Quantum bond vibrations in a C₂₂H₁₆ skeleton with four six-membered rings

In a Su–Schrieffer–Heeger model without Coulomb terms, 22 π electrons in all, each of spin ½, move on 22 carbon atoms, bonded along 1–2–3–4–5–6–7–8–9–10–1, 4–9, 6–11–12–13–14–15–16–11, 12–17–18–19–20–21–22–17. The one-electron matrix h has −t on each of the 25 bonds, and each t is the coordinate of its own untruncated oscillator, with the potential (t − 1)²/κ and the quantum ω. In units of an unstrained bond's hopping, κ = 1 and ω = 0.1. Enclose the ground energy E, counted from the free oscillators' zero-point energy.

Bounds are rounded outwards (lower ones down, upper ones up), and both terms of a bond's energy are rounded so as to lower it. The tables' gaps come from the printed numbers.

At t = 1, det(x + h) = (x − 1)(x + 1)(x²⁰ − 24x¹⁸ + 242x¹⁶ − 1343x¹⁴ + 4520x¹² − 9591x¹⁰ + 12917x⁸ − 10820x⁶ + 5345x⁴ − 1393x² + 144). The occupied Hückel levels are −2.432, −2.251, −1.961, −1.660, −1.337, −1.312, −1.173, −1.000, −0.856, −0.714, −0.535, which before rounding give −30.464. A Lewis structure that doubles 1–10, 2–3, 4–9, 5–6, 7–8, 11–16, 12–13, 14–15, 17–22, 18–19, 20–21, at t = 2, gives E ≤ −11·3 = −33.

At any geometry the electrons' energy is at least −tr|X|, with X = h − μ, and tr|X| ≤ tr(A + XA⁻¹X)/2 for every matrix A > 0. That is quadratic in the t's, so H lies above a set of softened harmonic oscillators. For μ = 0 and a diagonal A, each atom adds −A/2. A bond gains −ct², with c the mean of 1/A on its two atoms, and its ground energy is −c/(1 − κc) + (ω/2)(√(1 − κc) − 1).
A = 2.5, as in McClelland's bound, gives E ≥ −22·1.25 − 25(0.6667 + 0.0113) = −44.45. Better, take A = 2.4 on the 16 atoms with two bonds and 2.8 on the six atoms with three bonds:
eleven bonds of type 2–2: c = 5/12, 1 − κc = 7/12, energy −0.7143 − 0.0119
ten bonds of type 2–3: c = 65/168, 1 − κc = 103/168, energy −0.6311 − 0.0109
four bonds of type 3–3: c = 5/14, 1 − κc = 9/14, energy −0.5556 − 0.01
So E ≥ −(16·2.4 + 6·2.8)/2 − 11·0.7262 − 10·0.642 − 4·0.5656 = −44.2706.

From above, relaxing the bonds to t = 1 + κp, with p the bond order, moves the levels to −3.81, −3.58, −3.22, −2.73, −2.16, −2.07, −1.84, −1.68, −1.43, −1.26, −1.00, at an elastic cost of 9.577. From the unrounded levels, that determinant gives E ≤ −39.994, and mixing in states with one phonon and one electron–hole pair gives E ≤ −40.088 (30 ms). The unrounded levels' HOMO–LUMO gap goes from 1.070 to 1.998. The tables give upper minus lower bound relative to the upper bound's gain over Hückel, here 9.624. The choice A = |X|, with μ at the Fermi level, makes the inequality exact at one geometry. At the relaxed one its diagonal is 2.20, 2.21, 2.14, 2.50, 2.07, 2.46, 2.17, 2.16, 2.47, 2.15, 2.42, 2.42, 2.17, 2.20, 2.21, 2.17, 2.47, 2.16, 2.23, 2.19, 2.23, 2.16. The first two rows are worked above, and each later bound is a separate certificate with a full matrix A.
A | E ≥ | gap
a number | −44.45 | 45%
by number of bonds | −44.2706 | 43%
|X| with every t ≈ 1.61 | −40.619 | 5.5%
|X| at the relaxed geometry | −40.386 | 3.1%
optimized (8 ms) | −40.383 | 3.1%

At the relaxed geometry the comparison potential touches the true one and is convex, so for classical nuclei that geometry is the global minimum (to 10⁻⁶ in energy). The optimized A leaves frequencies of 0.58 to 0.80 times ω. Against the determinant it loses 0.389, 0.85% of that in the potential's minimum and 99.15% in zero-point energy, while the phonon admixture gains 0.094. Uncertified:
bonds | Hückel p | relaxed t | mean t in the lower bound
1–2 | 0.60 | 1.56 | 1.56
1–10, 2–3 | 0.72 | 1.76 | 1.75
3–4, 8–9 | 0.55 | 1.52 | 1.52
4–5 | 0.57 | 1.54 | 1.54
4–9 | 0.51 | 1.56 | 1.54
5–6 | 0.67 | 1.72 | 1.70
6–7 | 0.56 | 1.52 | 1.52
6–11 | 0.38 | 1.32 | 1.32
7–8 | 0.74 | 1.77 | 1.76
9–10 | 0.56 | 1.53 | 1.53
11–12 | 0.57 | 1.60 | 1.59
11–16, 12–13 | 0.62 | 1.64 | 1.63
12–17 | 0.38 | 1.31 | 1.32
13–14 | 0.67 | 1.67 | 1.67
14–15 | 0.65 | 1.65 | 1.64
15–16 | 0.67 | 1.68 | 1.67
17–18, 17–22 | 0.62 | 1.63 | 1.62
18–19, 21–22 | 0.68 | 1.68 | 1.67
19–20, 20–21 | 0.66 | 1.66 | 1.65

one change | range of relaxed t | E ≥, relaxed A | E ≥, optimized A | E ≤ | gap
ω = 0.03 | as above | −40.112 | −40.112 | −40.023 | 0.93%
ω = 0.3 | as above | −41.169 | −41.140 | −40.252 | 9.1%
ω = 0.5 | as above | −41.952 | −41.875 | −40.393 | 15%
ω = 1 | as above | −43.909 | −43.629 | −40.676 | 29%
κ = 0.1 | 1.04 to 1.07 | −31.466 | −31.466 | −31.427 | 4.0%
κ = 0.2 | 1.07 to 1.15 | −32.464 | −32.463 | −32.389 | 3.8%
κ = 0.3 | 1.11 to 1.22 | −33.459 | −33.459 | −33.352 | 3.7%
κ = 1.2 | 1.36 to 1.93 | −42.358 | −42.354 | −42.016 | 2.9%
κ = 1.5 | 1.43 to 2.18 | −45.315 | −45.310 | −44.911 | 2.8%